Jaynes–Cummings–Hubbard model on the zigzag chain at filling 1

Each site of the infinite zigzag chain (short bonds join i to i + 1, and long bonds i to i + 2) holds any number of photons a, and one two-level atom with lowering operator σ, so that n = a†a + σ†σ counts excitations. A site has 2 short bonds and 2 long bonds.
H = −Σ_short K_ij − 0.1 Σ_long K_ij + Σ u_i, with K_ij = a_i†a_j + h.c. and u = (5/2)σ†σ − 5(a†σ + σ†a).
Bound e, the lowest energy per site at mean density ⟨n⟩ = 1.

Bounds and percentage ranges are rounded outwards (lower ends down, upper ends up). Gaps and other percentages come from the printed numbers.

Anderson's bound writes H as a sum of overlapping cluster Hamiltonians h, each at least its lowest level. A chemical potential handles the density: replacing u by v = u + 4.4n shifts e by 4.4. Each h conserves N = Σ n, so small N can be diagonalized (levels at or near the minimum are rounded down, to certified floors). For the tail of large N, h is bounded by a sum of one-site floors, since ±K_ij ≤ n_i + n_j, and a tangent to the lower polariton, 5/4 − √(25/16 + 25n), gives u ≥ −125/48 − (5/3)n.
A short bond has h = −K₁₂ + (5/11)(v₁ + v₂). On |σ, σ⟩, |a, σ⟩, |a, a⟩, |aσ, 0⟩, |a², 0⟩ (symmetrized) it is [69/11, −(25/11)√2, 0, 0, 0; −(25/11)√2, 113/22, −(25/11)√2, −1, 0; 0, −(25/11)√2, 4, 0, −2; 0, −1, 0, 113/22, −(25/11)√2; 0, 0, −2, −(25/11)√2, 4]. For N = 0…7 the lowest levels are 0, −0.443, −0.6433, −0.614, −0.447, −0.187, 0.14, 0.519. For whole n the floor is (8/33)n − 625/528 ≥ 0.24n − 625/528 on each end, so h ≥ 0.24N − 625/264, which is at least −0.4475 from N = 8 on.
A long bond has 0.1 times the h of a short bond.
So e ≥ −4.4 − 0.6433 − 0.0644 ≥ −5.108.

Trial states bound e from above. The best Gutzwiller product of one-site states that was found has probabilities P(0), P(1), … ≈ 0.285, 0.480, 0.192, 0.038, 0.005, <0.001, … with |⟨a⟩| = 0.87 and |⟨σ⟩| = 0.40. From its unrounded amplitudes, on-site energy −3.2905 and hopping −1.652 give e ≤ −4.942. Products of clusters of 2 sites, holding 1/2 of the short bonds, give −4.950. Matrix-product states of bond dimension 2, 4, 8 and 12 give −4.972, −4.977, −4.978 and −4.978.

In the table, a cluster's bonds first have equal weights within a class, each with its share of its ends. Then each u, n and bond gets its own weight. The chemical potential is optimized for every entry. Sectors up to the listed N are certified one by one, on symmetric states, which hold the lowest level by Perron–Frobenius. A star is all the bonds at one site. An asterisk means that the tail's floor is reached, so a higher N could do better. Gaps from the reweighted bounds to −4.978 are relative to T = 1.63, the size of the hopping energy in the matrix-product state.
clusters | sites | N ≤ | states in the largest sector | e ≥ (equal) | e ≥ (reweighted) | gap | seconds
bonds | 2, 2 | 18 | 37 | −5.108 | −5.108 | 8.0% | 0.2
pairs of adjacent bonds of one class | 3, 3 | 13 | 352 | −5.047 | −5.046 | 4.2% | 1
triangles | 3 | 13 | 352 | −5.046 | −5.045 | 4.1% | 0.5
two triangles on one bond | 4 | 25 | 20900 | −5.021 | −5.019 | 2.5% | 8
stars | 5 | 25 | 141882 | −6.485* | −5.029* | 3.1% | 75

Once averaged over the lattice's symmetries, a state has the same ⟨n⟩, ⟨u⟩ and ⟨K⟩ throughout each class, and reweighting exploits that. The optimum of the equally weighted two triangles on one bond has these uncertified averages:
part | averages | its best share of the class's u or K
α: 2 sites of degree 2 | ⟨n⟩ = 1.00, ⟨u⟩ = −3.406 | 0.24
β: 2 sites of degree 3 | ⟨n⟩ = 1.00, ⟨u⟩ = −3.376 | 0.76
2 short bonds α–β | ⟨K⟩ = 1.49 | 0.49
2 long bonds α–β | ⟨K⟩ = 1.46 | 1.00
1 short bond β–β | ⟨K⟩ = 1.48 | 0.51
After reweighting, ⟨u⟩ = −3.381 on sites, ⟨K⟩ = 1.49 on short bonds and ⟨K⟩ = 1.48 on long bonds. Leaving the weights of n, of u or of the bonds unoptimized gives −5.021, −5.021 or −5.021. With all weights free, also making equivalent sites agree on every P(n) up to n = 4 gives −5.018. At the reweighted optimum (−5.019) the 4-site cluster has N = 4, and P(n) ≈ 0.243, 0.538, 0.196, 0.022, 0.001, <0.001, … on a site of degree 3, against 0.259, 0.515, 0.195, 0.029, 0.002, <0.001, … in the matrix-product state. Thus −5.018 ≤ e ≤ −4.978, and the Gutzwiller bound is too high by 2.2% to 4.7% of T.

With the hopping scaled by s, using reweighted triangles:
s | e ≥ | Gutzwiller e ≤
1/4 | −4.003 | −3.915
1/2 | −4.284 | −4.175
3/4 | −4.648 | −4.541
5/4 | −5.462 | −5.364
3/2 | −5.891 | −5.799
2 | −6.779 | −6.698
As e is concave in s, the true hopping energy at s = 1 is at least (−6.779 + 4.978)/1 = −1.801 and at most (−4.978 + 4.284)/0.5 = −1.388.